A lower bound from overlapping impurity models for an 11-site piece of the triangular lattice in the Hubbard model

The sites, with one orbital each, lie on a triangular grid:

   1
 2   3   4   5   6
       7       8   9
        10  11

The 15 nearest-neighbour bonds are 1–2–3–4–5–6, 8–9, 10–11, 1–3, 3–7, 4–7, 5–8, 6–8, 6–9, 7–10 and 8–11. The Hamiltonian is H = −t Σ hᵢⱼ + U Σ nᵢ↑nᵢ↓, where hᵢⱼ = Σσ (c†ᵢσ cⱼσ + h.c.) hops along a bond. Here t = 1 and U = 2, so energies are in units of t.

We bound E₀, the lowest energy of this finite lattice model with six electrons, by writing H as small impurity models plus free electrons.

Bounds are rounded outwards (lower ones down, upper ones up, after a tiny safety margin that can shift even round values). Gaps and their percentages come from the printed numbers.

The one-electron levels are −2.926, −2.502, −1.388, −1.030, −0.120, 0.527, 1, 1.184, 1.352, 1.781 and 2.121, so six free electrons close a shell below a gap of 0.358. The best determinant found, which breaks spin symmetry with |n↑ − n↓| up to 0.34, gives −11.963 and a Lanczos vector of spin 0 over 27,225 determinants gives E₀ ≤ −12.268. The difference, 0.305, serves as the correlation energy.

Let P be the spin-summed density matrix of free electrons at a temperature τ. For τ = 0.2, the best of seven tried for single sites, the chemical potential is −1.21 and the occupations, each rounded from its full value, are over 1.99 (×2), 1.42, 0.58, 0.01 and under 0.01 (×6). In P, site i is tied to just one other orbital, its bath fᵢ ∝ Σ Pᵢⱼcⱼ over j ≠ i. Since 2n↑n↓ = (n − 1)² + (n − 1), we take from H, for each site, the two-orbital piece (nᵢ − 1)² − vΣσ(c†ᵢσfᵢσ + h.c.) + a(nᵢ − 1) + b(Σσ f†ᵢσfᵢσ − 1), with fᵢ normalized. What remains has no interaction, and the lowest energies of all the parts add up to a lower bound, although the fᵢ overlap. A piece's lowest energy is taken over all electron numbers. Below, fᵢ is row i of 100P, rounded and without its smallest entries, for the first of the equivalent sites; v, a and b are tuned; and the slack is the piece's mean in the symmetry-averaged trial state less its bound.

sites | fᵢ ∝ | v | a | b | energy ≥ | slack
1, 2 | 52c₂ + 50c₃ − 12c₁₀ + 11c₄ − 11c₁₁ + 7c₇ − 4c₈ | 0.27 | 1.19 | 0.14 | −0.4362 | 0.046
3 | 50c₁ + 50c₂ + 44c₄ + 42c₇ + 9c₅ + 8c₁₀ − 7c₈ − 6c₉ − 5c₁₁ − 4c₆ | 0.96 | 1.61 | 0.53 | −1.6597 | 0.022
4 | 48c₇ + 44c₃ + 27c₅ + 18c₁₀ + 11c₁ + 11c₂ + 7c₆ + 5c₈ | 0.19 | 1.07 | 0.1 | −0.2756 | 0.051
5 | 45c₆ + 44c₈ + 31c₉ + 27c₄ + 10c₇ + 9c₃ + 7c₁₁ | 0.25 | 1.13 | 0.06 | −0.4139 | 0.032
6 | 58c₈ + 45c₅ + 44c₉ − 11c₇ + 11c₁₁ − 9c₁₀ + 7c₄ − 4c₃ | 0.59 | 1.5 | 0.35 | −1.0200 | 0.029
7 | 48c₄ + 44c₁₀ + 42c₃ + 21c₁₁ − 13c₉ − 11c₆ + 10c₅ + 7c₁ + 7c₂ − 3c₈ | 0.49 | 1.33 | 0.29 | −0.8005 | 0.056
8 | 58c₆ + 47c₉ + 44c₅ + 29c₁₁ + 9c₁₀ − 7c₃ + 5c₄ − 4c₁ − 4c₂ − 3c₇ | 0.67 | 1.06 | 0.04 | −1.1103 | 0.031
9 | 47c₈ + 44c₆ + 31c₅ − 13c₇ + 12c₁₁ − 6c₃ − 6c₁₀ | 0.34 | 1.46 | 0.16 | −0.6823 | 0.023
10 | 44c₇ + 44c₁₁ + 18c₄ − 12c₁ − 12c₂ − 9c₆ + 9c₈ + 8c₃ − 6c₉ | 0.22 | 1.08 | 0.12 | −0.3210 | 0.060
11 | 44c₁₀ + 29c₈ + 21c₇ + 12c₉ − 11c₁ − 11c₂ + 11c₆ + 7c₅ − 5c₃ | 0.06 | 1.03 | 0.03 | −0.0901 | 0.033

The 11 pieces add up to at least −7.2458. H's one-body matrix less theirs has eigenvalues e = −3.244, −2.731, −2.136, −2.128, −1.879, −1.527, −1.105, −0.630, −0.610, −0.114 and 0.494, and the remainder is Σ e(n − 1) over those orbitals, plus (U/2)(6 − 11) = −5. With 6 electrons Σ e(n − 1) is at least −0.613, so E₀ ≥ −5 − 0.613 − 7.2458 = −12.8588. The 11 pieces' slacks add up to 0.429, which is 73% of the 0.5908 between this and the upper bound. The pieces take so much hopping that the gap at the Fermi level shrinks from 0.358 to 0.008 in the remainder.

With P unrounded, τ sets how far the baths reach. A piece can also be a bond with its baths (orthogonalized to it and each other), any one-body terms and tuned shares of U. Each bound is found and verified in about 0.2 s for sites and 1.4 s for bonds, and gaps are shares of the correlation energy.

τ | neighbours' share of Σ Pᵢⱼ², i ≠ j | E₀ ≥ from 11 sites | gap | E₀ ≥ from 15 bonds | gap
0.1 | 84% | −12.866 | 196% | −12.495 | 74%
0.2 | 89% | −12.833 | 185% | −12.533 | 87%
0.3 | 91% | −12.837 | 187% | −12.526 | 85%
0.5 | 93% | −12.876 | 199% | −12.513 | 80%
0.7 | 95% | −12.906 | 209% | −12.528 | 85%
1 | 97% | −12.932 | 218% | −12.557 | 95%
2 | 99% | −12.939 | 220% | −12.594 | 107%

Without baths, the bounds and gaps are −13.632 (447%) for sites, −13.444 (386%) for bonds, −12.975 (232%) for triples and −12.668 (131%) for connected sets of four. At best, −12.495 ≤ E₀ ≤ −12.268. At other U, the best of those temperatures give:

U | best determinant | E₀ ≤ | τ | E₀ ≥ from sites | gap | τ | E₀ ≥ from bonds | gap
0.5 | −13.1994 | −13.2239 | 0.1 | −13.3126 | 362% | 0.1 | −13.2557 | 130%
1 | −12.771 | −12.865 | 0.1 | −13.106 | 256% | 0.1 | −12.953 | 94%
4 | −10.598 | −11.420 | 0.5 | −12.412 | 121% | 0.1 | −11.947 | 64%
8 | −8.663 | −10.476 | 2 | −11.874 | 77% | 1 | −11.381 | 50%